Bounds on the spin states of a tetrahedral d³ complex

The cluster has eight orbitals and nine electrons, with model parameters in eV:
- ion A: orbitals xz, yz, xy, z² and x²−y² at ε = −1.5, with xz, yz and xy raised by 1.5; U = 3, J = 0.5
- ligand L: orbitals xz, yz and xy at ε = 0; no interaction
Each atom has Σ εᵢnᵢ + U Σ nᵢ↑nᵢ↓, plus Kanamori's (U − 5J/2)nᵢnⱼ − 2J Sᵢ·Sⱼ + J(c†ᵢ↑c†ᵢ↓cⱼ↓cⱼ↑ + h.c.) for each pair of its orbitals. The hopping −t Σσ (c†ᵢσ cⱼσ + h.c.) has t = 1.5 for A(xz)–L(xz), A(yz)–L(yz) and A(xy)–L(xy). Ligand orbitals are named after the d orbitals whose symmetry they share.

E(S) is this finite model's lowest energy with total spin S, measured from 1.5 eV, the rounded minimum without hopping. Which spin is lowest, and how much of the Hilbert space does a proof need?

Bounds are rounded outwards (lower ones down, upper ones up, after a tiny safety margin that can shift even round values). Unless stated otherwise, differences and percentages come from the printed numbers.

Write n(s) for an atom with n electrons and spin s. The atomic multiplets used below are
- A: 3(3/2) at 1.5; 3(1/2) at 1.821; 4(2) at 6; 4(1) at 6.863, 8 and 9.5; 4(0) at 7.863; 5(5/2) at 12; 5(3/2) at 13.419, 14.5 and 15.5; 5(1/2) at 14.919
- L: 0 for any filling

Sort the states of spin S into classes by the multiplet on each atom. If a state's parts have lengths xₖ, then ⟨H⟩ ≥ Σ fₖxₖ² − 2Σ τₖₗxₖxₗ, where fₖ is class k's atomic energy and τₖₗ, for l < k, is the norm of the hopping between two classes. So this comparison matrix's lowest eigenvalue bounds E(S) from below. H also conserves the parity of the electron count in each of {A(xz), L(xz)}, {A(yz), L(yz)}, {A(xy), L(xy)}, A(z²) and A(x²−y²), so each parity sector can have its own matrix, and E(S) is at least the least of their bounds. Numerically a lowest state lies in (even, even, even, even, odd) for S = 1/2, (even, even, odd, odd, odd) for S = 3/2 and (odd, even, even, odd, odd) for S = 5/2. There the matrix has 33 classes for S = 1/2, 21 classes for S = 3/2 and nine classes for S = 5/2, of which the table lists the main ones.

class | A L | f | τ to earlier rows, S = 1/2 | τ to earlier rows, S = 3/2 | τ to earlier rows, S = 5/2 | x² at the bound, S = 1/2 | true weight
1 | 3(3/2) 6(0) | 0 | no such state | – | no such state | – | –
2 | 3(1/2) 6(0) | 0.321 | – | no such state | no such state | 0.675 | 0.696
3 | 4(2) 5(1/2) | 4.5 | no such state | 2.37 to 1 | – | – | –
4 | 4(1) 5(1/2) | 5.363 | 3.16 to 2 | no such state | no such state | 0.219 | 0.216
5 | 4(0) 5(1/2) | 6.363 | 1.82 to 2 | no such state | no such state | 0.058 | 0.053
6 | 4(1) 5(1/2) | 6.5 | no such state | 2.21 to 1 | no such state | – | –
7 | 4(1) 5(1/2) | 8 | – | 0.866 to 1 | no such state | 0.0008 | <10⁻⁵
8 | 5(5/2) 4(0) | 10.5 | no such state | no such state | 1.50 to 3 | – | –
9 | 5(5/2) 4(1) | 10.5 | no such state | 2.32 to 3 | 1.77 to 3 | – | –
10 | 5(3/2) 4(1) | 11.919 | 3.43 to 4, 0.340 to 7 | no such state | no such state | 0.016 | 0.016
11 | 5(3/2) 4(0) | 13 | no such state | 1.88 to 3, 1.80 to 6 | no such state | – | –
12 | 5(3/2) 4(1) | 13 | no such state | 1.12 to 3, 2.28 to 6 | 1.84 to 3 | – | –
13 | 5(1/2) 4(0) | 13.419 | 2.35 to 4, 1.87 to 5, 0.350 to 7 | no such state | no such state | 0.013 | 0.010
14 | 5(3/2) 4(1) | 14 | no such state | 0.650 to 3, 1.28 to 6, 1.58 to 7 | 1.06 to 3 | – | –
the rest | … | … | … | … | … | 0.018 | 0.009

With their entries unrounded, the whole matrices' lowest eigenvalues are at least −2.018, −2.005 and 3.162. Next, keep all states below a cut in f. Alone they give an upper bound. Keeping their coupling to the rest, whose own block is replaced by floors from its comparison matrix, gives a lower bound. For S = 1/2 the cuts keep 2, 14, 61, 280 and 856 of 2352 states. The last row is a verified diagonalization, and the others took 50 s in all.

method | E(1/2) | E(3/2) | E(5/2)
classes by charge alone | ≥ −2.121 | ≥ −2.184 | ≥ 3.459
classes by multiplet | ≥ −2.067 | ≥ −2.150 | ≥ 2.862
classes by multiplet and parity | ≥ −2.018 | ≥ −2.005 | ≥ 3.162
cut at 1 eV | [−2.018, 0.321] | [−2.005, 0.001] | ≥ 3.162
cut at 3 eV | [−2.018, 0.321] | [−2.005, 0.001] | ≥ 3.162
cut at 6 eV | [−2.018, −1.200] | [−2.005, −1.019] | [3.162, 4.501]
cut at 10 eV | [−2.018, −1.547] | [−1.957, −1.601] | [3.400, 4.501]
cut at 16 eV | [−1.957, −1.907] | [−1.884, −1.859] | [3.608, 3.666]
all states | [−1.9417, −1.9416] | [−1.8766, −1.8765] | [3.6152, 3.6153]

For S = 1/2 the multiplet bound in the sector shown misses the last row's upper end by 0.0764 eV, or 3.9% of |E(1/2)|, which measures the gain from hopping. Making the true state's couplings between classes all negative accounts for 2% of the unrounded slack; that part is interference around loops of classes. Finer classes needn't help: for S = 5/2, splitting the charge classes by multiplet lowers the bound. The ground state is a doublet, as the same diagonalization puts the spins not shown at or above 10.29 eV, and the quartet is 65.0 to 65.2 meV higher. Given its upper bound, the rows down to the cut at 16 eV already exclude the other spins shown.

With every hopping scaled, the bound by multiplet and parity and a numerical eigenvector give these brackets.

factor | E(1/2) | E(3/2) | E(5/2) | width/|E(1/2)|
0.25 | [0.16332, 0.16375] | [−0.13043, −0.12975] | [4.411, 4.442] | –
0.5 | [−0.2978, −0.2915] | [−0.517, −0.506] | [4.151, 4.270] | 2.2%
1.5 | [−4.584, −4.307] | [−4.326, −3.845] | [1.661, 2.618] | 6.4%
2 | [−7.769, −7.153] | [−7.306, −6.219] | [−0.220, 1.359] | 8.6%